Casimir bounds for a Heisenberg magnet on an open chain of nine sites

Site i has spin sᵢ and spin vector Sᵢ (ħ = 1). Enclose the lowest eigenvalue E₀ of
  (a) H = 2S₁·S₂ + S₂·S₃ + S₃·S₄ + 2S₄·S₅ + 2S₅·S₆ + S₆·S₇ + S₇·S₈ + 2S₈·S₉, with all spins 1
  (b) H = 3S₁·S₂ + 3S₂·S₃ − S₃·S₄ + 2S₄·S₅ + 3S₅·S₆ − S₆·S₇ + 2S₇·S₈ − S₈·S₉, with all spins 1
  (c) H = 4S₁·S₂ + 3S₂·S₃ + 3S₃·S₄ + 3S₄·S₅ + 3S₅·S₆ + 3S₆·S₇ + 3S₇·S₈ + 4S₈·S₉, with spin 2 on sites 1, 2, 8 and 9; 1 on sites 3, 5 and 7; 3/2 on sites 4 and 6
  (d) H = S₁·S₂ + 3S₂·S₃ + 2S₃·S₄ + 3S₄·S₅ + 3S₅·S₆ + 2S₆·S₇ + 3S₇·S₈ + S₈·S₉, with spin 1 on sites 1, 3, 4, 5, 6, 7 and 9; 1/2 on sites 2 and 8

(a) Giving each term its own lowest eigenvalue, E₀ ≥ −24. Larger blocks can do better, and the addition of angular momenta solves some of them.

If the spins of two groups of sites add up to p ≥ q, the scalar product of their spin vectors is at least −q(p + 1). Allowing stars (a site with some of its neighbours), write H as the sum of the left sides in
  S₁·S₂ ≥ −1·2 = −2
  S₈·S₉ ≥ −2
  S₂·(S₁ + S₃) ≥ −1·3 = −3
  S₄·(S₃ + S₅) ≥ −3
  S₅·(S₄ + S₆) ≥ −3
  S₆·(S₅ + S₇) ≥ −3
  S₈·(S₇ + S₉) ≥ −3
The shared terms add up: 1 + 1 = 2 for S₁·S₂, S₈·S₉, S₄·S₅, S₅·S₆. So E₀ ≥ −19.

For an upper bound, take the state with
  S₁ + S₃ (spin 2) and S₂ coupled to spin 1 up, with scalar product −3 and ⟨S₁ᶻ⟩ = ⟨S₃ᶻ⟩ = 3/4, ⟨S₂ᶻ⟩ = −1/2
  S₅ and S₄ + S₆ (spin 2) coupled to spin 1 down, with scalar product −3 and ⟨S₄ᶻ⟩ = ⟨S₆ᶻ⟩ = −3/4, ⟨S₅ᶻ⟩ = 1/2
  S₇ + S₉ (spin 2) and S₈ coupled to spin 1 up, with scalar product −3 and ⟨S₇ᶻ⟩ = ⟨S₉ᶻ⟩ = 3/4, ⟨S₈ᶻ⟩ = −1/2
In a group of sites at its largest spin p, Sᵢ acts as sᵢ/p times the group's spin, and an inner bond gives sᵢsⱼ. The moments follow from a rule: if spins p and q are coupled to total spin S with Sᶻ = S, the first has the mean z component [S(S+1) + p(p+1) − q(q+1)]/(2S + 2). A bond between separate factors of the state gives ⟨Sᵢᶻ⟩⟨Sⱼᶻ⟩. This gives ⟨H⟩ = 2·(−3/2) − 3/2 + (3/4)·(−3/4) + 2·(−3/2) + 2·(−3/2) + (−3/4)·(3/4) − 3/2 + 2·(−3/2) = −129/8 = −16.125.

Hence −19 ≤ E₀ ≤ −16.125, a gap of 18% of the trial energy's depth below the spectrum's mean (at 0). Numerically (uncertified) E₀ ≈ −17.7119, so the upper bound has 55% of the slack.

(b) Term by term, E₀ ≥ −29.

Allowing stars, write H as the sum of the left sides in
  −S₃·S₄ ≥ −1
  −S₆·S₇ ≥ −1
  −S₈·S₉ ≥ −1
  S₅·S₆ ≥ −2
  2S₇·S₈ ≥ −2·1·2 = −4
  3S₂·(S₁ + S₃) ≥ −3·1·3 = −9
  2S₅·(S₄ + S₆) ≥ −2·1·3 = −6
Here 1 + 2 = 3 for S₅·S₆. So E₀ ≥ −24.

For an upper bound, take the state with
  S₁ + S₃ (spin 2) and S₂ coupled to spin 1 up, with scalar product −3 and ⟨S₁ᶻ⟩ = ⟨S₃ᶻ⟩ = 3/4, ⟨S₂ᶻ⟩ = −1/2
  S₄ + S₆ (spin 2) and S₅ coupled to spin 1 up, with scalar product −3 and ⟨S₄ᶻ⟩ = ⟨S₆ᶻ⟩ = 3/4, ⟨S₅ᶻ⟩ = −1/2
  S₇ and S₈ + S₉ (spin 2) coupled to spin 1 down, with scalar product −3 and ⟨S₇ᶻ⟩ = 1/2, ⟨S₈ᶻ⟩ = ⟨S₉ᶻ⟩ = −3/4
This gives ⟨H⟩ = 3·(−3/2) + 3·(−3/2) − (3/4)·(3/4) + 2·(−3/2) + 3·(−3/2) − (3/4)·(1/2) + 2·(−3/2) − 1 = −343/16 = −21.4375.

Hence −24 ≤ E₀ ≤ −21.4375, a gap of 12% of the trial energy's depth below the spectrum's mean (at 0). Numerically E₀ ≈ −22.2961, so the lower bound has 66% of the slack.

(c) Term by term, E₀ ≥ −96.

Allowing stars, write H as the sum of the left sides in
  S₁·S₂ ≥ −2·3 = −6
  S₈·S₉ ≥ −6
  3S₂·(S₁ + S₃) ≥ −3·2·4 = −24
  3S₄·(S₃ + S₅) ≥ −3·(3/2)·3 = −27/2
  3S₆·(S₅ + S₇) ≥ −27/2
  3S₈·(S₇ + S₉) ≥ −24
Here 1 + 3 = 4 for S₁·S₂, S₈·S₉. So E₀ ≥ −87.

For an upper bound, take the state with
  S₂ and S₁ + S₃ (spin 3) coupled to spin 1 up, with scalar product −8 and ⟨S₁ᶻ⟩ = 4/3, ⟨S₂ᶻ⟩ = −1, ⟨S₃ᶻ⟩ = 2/3
  S₅ and S₄ + S₆ (spin 3) coupled to spin 2 down, with scalar product −4 and ⟨S₄ᶻ⟩ = ⟨S₆ᶻ⟩ = −4/3, ⟨S₅ᶻ⟩ = 2/3
  S₇ + S₉ (spin 3) and S₈ coupled to spin 1 up, with scalar product −8 and ⟨S₇ᶻ⟩ = 2/3, ⟨S₈ᶻ⟩ = −1, ⟨S₉ᶻ⟩ = 4/3
This gives ⟨H⟩ = 4·(−16/3) + 3·(−8/3) + 3·(2/3)·(−4/3) + 3·(−2) + 3·(−2) + 3·(−4/3)·(2/3) + 3·(−8/3) + 4·(−16/3) = −76.

Hence −87 ≤ E₀ ≤ −76, a gap of 14% of the trial energy's depth below the spectrum's mean (at 0).

(d) Term by term, E₀ ≥ −28.

Allowing stars, write H as the sum of the left sides in
  S₂·(S₁ + S₃) ≥ −(1/2)·3 = −3/2
  2S₃·(S₂ + S₄) ≥ −2·1·(5/2) = −5
  3S₅·(S₄ + S₆) ≥ −3·1·3 = −9
  2S₇·(S₆ + S₈) ≥ −5
  S₈·(S₇ + S₉) ≥ −3/2
Here 1 + 2 = 3 for S₂·S₃; 2 + 1 = 3 for S₇·S₈. So E₀ ≥ −22.

For an upper bound, take the state with
  S₂ and S₁ + S₃ (spin 2) coupled to spin 3/2 up, with scalar product −3/2 and ⟨S₁ᶻ⟩ = ⟨S₃ᶻ⟩ = 9/10, ⟨S₂ᶻ⟩ = −3/10
  S₄ + S₆ (spin 2) and S₅ coupled to spin 1 down, with scalar product −3 and ⟨S₄ᶻ⟩ = ⟨S₆ᶻ⟩ = −3/4, ⟨S₅ᶻ⟩ = 1/2
  S₇ + S₉ (spin 2) and S₈ coupled to spin 3/2 up, with scalar product −3/2 and ⟨S₇ᶻ⟩ = ⟨S₉ᶻ⟩ = 9/10, ⟨S₈ᶻ⟩ = −3/10
This gives ⟨H⟩ = −3/4 + 3·(−3/4) + 2·(9/10)·(−3/4) + 3·(−3/2) + 3·(−3/2) + 2·(−3/4)·(9/10) + 3·(−3/4) − 3/4 = −177/10 = −17.7.

Hence −22 ≤ E₀ ≤ −17.7, a gap of 24% of the trial energy's depth below the spectrum's mean (at 0). Numerically E₀ ≈ −20.3988, so the upper bound has 63% of the slack.